The size of the ground state of a sum of inverse powers, from energies alone

In the continuum in three dimensions, H = −∇² + V(r) (ħ = 1, mass ½), with V(r) = −6/r + 2/r³. Without its wavefunction, bound the ground state's kinetic energy ⟨T⟩, ⟨r²⟩, ⟨1/r⟩, the probability P of r < 1.5, and the polarizability α, defined by the second-order shift −½αF² under a potential Fz. Each gap is relative to the middle of its interval.

Bounds are rounded outwards (lower ones down, upper ones up), and the least transition energy Δ is rounded down. Gaps and other percentages come from the printed numbers.

Validated node counts give −2.1817301 < E < −2.18173 for the ground state, and put the lowest p level above −1.5242925. So every dipole transition costs at least Δ = 0.657437. The Thomas–Reiche–Kuhn sum Σ(Eₙ − E)|⟨n|z|0⟩|² = 1 then gives ⟨r²⟩ ≤ 3/Δ ≤ 4.5632 and ⟨T⟩ ≥ 3Δ/4 ≥ 0.49307 (Bertlmann–Martin).

For any f, the ground-state energy E(δ) of H + δf is concave in δ, with slope ⟨f⟩ at 0. So ⟨f⟩ lies between (E(δ) − E)/δ and (E − E(−δ))/δ, which need only lower bounds on E(±δ) and the upper bound on E. A numerical wavefunction was used to choose the size of δ, but any δ gives valid bounds.

For f = T, which changes the mass:
δ | E(δ) above | lower | E(−δ) above | upper | gap
0.1 | −2.11964 | 0.620 | −2.24922 | 0.675 | 8.5%
0.02 | −2.168908 | 0.641 | −2.194768 | 0.652 | 1.7%
0.004 | −2.1791485 | 0.6453 | −2.1843203 | 0.6476 | 0.36%

For f = r², H − δf is unbounded below, which gives no upper bound:
δ | E(δ) above | lower
0.02 | −2.09630 | 4.27
0.004 | −2.1640765 | 4.413
0.0008 | −2.1781732 | 4.4460

For f = 1/r:
δ | E(δ) above | lower | E(−δ) above | upper | gap
0.1 | −2.122114 | 0.5961 | −2.241974 | 0.6025 | 1.1%
0.02 | −2.1697566 | 0.5986 | −2.1937287 | 0.6000 | 0.23%
0.004 | −2.1793334 | 0.59915 | −2.1841278 | 0.59945 | 0.050%

For P, f is 1 inside r = 1.5 and 0 outside:
δ | E(δ) above | lower | E(−δ) above | upper | gap
0.2 | −2.12359 | 0.290 | −2.24504 | 0.317 | 8.9%
0.04 | −2.1696946 | 0.3008 | −2.1939720 | 0.3061 | 1.7%
0.008 | −2.1793066 | 0.3029 | −2.1841619 | 0.3040 | 0.36%

From ⟨T⟩ ≤ 0.6476, Heisenberg's inequality gives ⟨r²⟩ ≥ 2.25/⟨T⟩ ≥ 3.4743, and its Coulomb version gives ⟨1/r⟩ ≤ √⟨T⟩ ≤ 0.80474. The first is exact for a Gaussian and the second for an exponential. At the uncertified true values, ⟨T⟩ ≈ 0.64646, ⟨r²⟩ ≈ 4.4546 and ⟨1/r⟩ ≈ 0.59930, these two inequalities miss by 22% and 34%, while the sum rule misses ⟨r²⟩ by 2.4% and ⟨T⟩ by 24%.

Altogether 4.446 ≤ ⟨r²⟩ ≤ 4.5632. Since α = 2Σ|⟨n|z|0⟩|²/(Eₙ − E), Cauchy–Schwarz with the sum rule gives α ≥ ⟨r²⟩²/4.5 ≥ 4.39 (Kirkwood), and replacing each denominator by Δ gives α ≤ 2⟨r²⟩/(3Δ) ≤ 4.63.

The same steps for other parameters, each with its own small δ:
- V = −6/r + 0.5/r³ has Δ = 1.5123 and 1.134 ≤ ⟨T⟩ ≤ 1.392, so 1.616 ≤ ⟨r²⟩ ≤ 1.984, which miss the uncertified 1.9264 by 16% and 3.0%. Concavity gives ⟨r²⟩ ≥ 1.920, so 0.819 ≤ α ≤ 0.875.
- V = −6/r + 6/r³ has Δ = 0.29845 and 0.2238 ≤ ⟨T⟩ ≤ 0.3327, so 6.762 ≤ ⟨r²⟩ ≤ 10.06, which miss the uncertified 9.5549 by 29% and 5.3%. Concavity gives ⟨r²⟩ ≥ 9.541, so 20.2 ≤ α ≤ 22.5.